Seven quantum particles joined as a network of 14 bonds: bounds from springs

Seven distinguishable particles of mass 1, except that number 7 has mass 10, move in the three-dimensional continuum at zero total momentum. They are bonded along 15, 16, 17, 23, 24, 27, 35, 36, 37, 45, 46, 47, 56, 67, and H = Σpᵢ²/2mᵢ + Σ_bonds v(r), with ħ = 1. Bound the ground-state energy E for v = ln r and v = r⁶.

Bounds are rounded outwards (lower ones down, upper ones up), and the constants in their formulas in the safe direction. Percentages come from the printed numbers.

If the kinetic energy is at least Σap², with each p conjugate to its bond, then E is at least the sum of the lowest levels e(a) of ap² + v. The naive split divides each particle's 1/2m equally among its bonds. Any springs kr²/2 on the bonds give a split that wastes nothing: if their ground state has ⟨r²⟩ = (3/2)D on a bond, then a = kD²/2 and p = Σₗ⟨rₗ·r⟩pₗ/⟨r²⟩ (optimized Hall–Post). In the tables D, a and e are rounded down in turn, and sums count each bond of a row. For k = 1 the normal modes' z = ω² solve (z − 4)(10z⁵ − 195z⁴ + 1430z³ − 4864z² + 7548z − 4192) = 0, and are 1.26, 2.41, 3.90, 4, 5.47, 6.46, so Σω = ΣD ≈ 11.53.
bonds | naive a | D | a
15 | 1/6 + 1/8 = 7/24 | 0.9697 | 0.4701
16 | 1/6 + 1/10 = 4/15 | 0.9277 | 0.4303
17 | 1/6 + 1/100 = 53/300 | 0.6993 | 0.2445
23, 24 | 1/6 + 1/8 = 7/24 | 0.9755 | 0.4758
27 | 1/6 + 1/100 = 53/300 | 0.6870 | 0.2359
35, 45 | 1/8 + 1/8 = 1/4 | 0.9251 | 0.4279
36, 46 | 1/8 + 1/10 = 9/40 | 0.8786 | 0.3859
37, 47 | 1/8 + 1/100 = 27/200 | 0.6239 | 0.1946
56 | 1/8 + 1/10 = 9/40 | 0.8598 | 0.3696
67 | 1/10 + 1/100 = 11/100 | 0.5803 | 0.1683

For v = ln r, scaling gives e(a) ≥ 1.04433 + (ln a)/2. The best springs obey k ∝ 1/D, solved by iteration (0.06 s) and rounded.
bond | naive e | e at k = 1 | tuned k | D | a | e
15 | 0.4282 | 0.6669 | 0.52 | 1.2752 | 0.4227 | 0.6137
16 | 0.3834 | 0.6226 | 0.57 | 1.1648 | 0.3866 | 0.5691
17 | 0.1775 | 0.3400 | 0.79 | 0.8425 | 0.2803 | 0.4083
23 (×2) | 0.4282 | 0.6729 | 0.53 | 1.2425 | 0.4091 | 0.5974
27 | 0.1775 | 0.3221 | 0.8 | 0.8315 | 0.2765 | 0.4015
35 (×2) | 0.3511 | 0.6198 | 0.55 | 1.2002 | 0.3961 | 0.5812
36 (×2) | 0.2985 | 0.5682 | 0.61 | 1.0806 | 0.3561 | 0.5280
37 (×2) | 0.0430 | 0.2259 | 0.91 | 0.7316 | 0.2435 | 0.3380
56 | 0.2985 | 0.5466 | 0.6 | 1.1080 | 0.3682 | 0.5447
67 | −0.0594 | 0.1533 | 1 | 0.6631 | 0.2198 | 0.2868
Summing over bonds gives E ≥ 3.6473 (naive), 6.8251 (k = 1) and 6.9133 (tuned k). Parabolas α + 1.01 kr²/2 that touch v lie above it, so envelope theory gives Σα + (3/2)Σω ≤ −4.1554 + 13.9102 × √1.01, and E ≤ 9.8242. A Gaussian with variances sD has ⟨H⟩ ≤ 3.4776/s + 7 ln s + 5.1383, so E ≤ 7.2414 at s = 0.497. Write it as exp(−ρ²/4s). Any function of this hyperradius ρ sees at most −0.77280∇² + 14 ln ρ − 14.698 in 18 dimensions, the operator that reproduces those terms, so E ≤ 7.1771.
Thus 6.9133 ≤ E ≤ 7.1771. Relative to ⟨T⟩ = 7, the three splits fall short by 50%, 5.0% and 3.8%, and the envelope misses by 38%. Tuning the springs closes 25% of the gap left at k = 1.

For v = r⁶, scaling gives e(a) ≥ 4.33859 a^(3/4). The best springs obey k ∝ D², solved by iteration (0.06 s) and rounded.
bond | naive e | e at k = 1 | tuned k | D | a | e
15 | 1.721 | 2.463 | 0.97 | 1.0297 | 0.5142 | 2.634
16 | 1.609 | 2.305 | 0.94 | 1.0128 | 0.4821 | 2.510
17 | 1.182 | 1.508 | 0.62 | 0.8197 | 0.2082 | 1.337
23 (×2) | 1.721 | 2.485 | 1 | 1.0455 | 0.5465 | 2.757
27 | 1.182 | 1.468 | 0.59 | 0.8044 | 0.1908 | 1.252
35 (×2) | 1.533 | 2.295 | 0.91 | 0.9974 | 0.4526 | 2.394
36 (×2) | 1.417 | 2.124 | 0.87 | 0.9792 | 0.4170 | 2.251
37 (×2) | 0.966 | 1.271 | 0.51 | 0.7514 | 0.1439 | 1.013
56 | 1.417 | 2.056 | 0.8 | 0.9385 | 0.3523 | 1.983
67 | 0.828 | 1.140 | 0.46 | 0.7143 | 0.1173 | 0.869
Summing over bonds gives E ≥ 19.213 (naive), 27.290 (k = 1) and 27.415 (tuned k). Parabolas α + 3.85 kr²/2 that touch v lie below it, so envelope theory gives Σα + (3/2)Σω ≥ −10.202 + 15.585 × √3.85, and E ≥ 20.377. A Gaussian with variances sD has ⟨H⟩ ≤ 3.8964/s + 1196.1 s³, so E ≤ 28.620 at s = 0.182. Functions of its hyperradius see at most −0.86587∇² + 0.15103 ρ⁶ in 18 dimensions, so E ≤ 28.274.
Thus 27.415 ≤ E ≤ 28.274. Relative to the best upper bound, the three splits fall short by 32%, 3.5% and 3.0%, and the envelope misses by 28%. Tuning the springs closes 13% of the gap left at k = 1.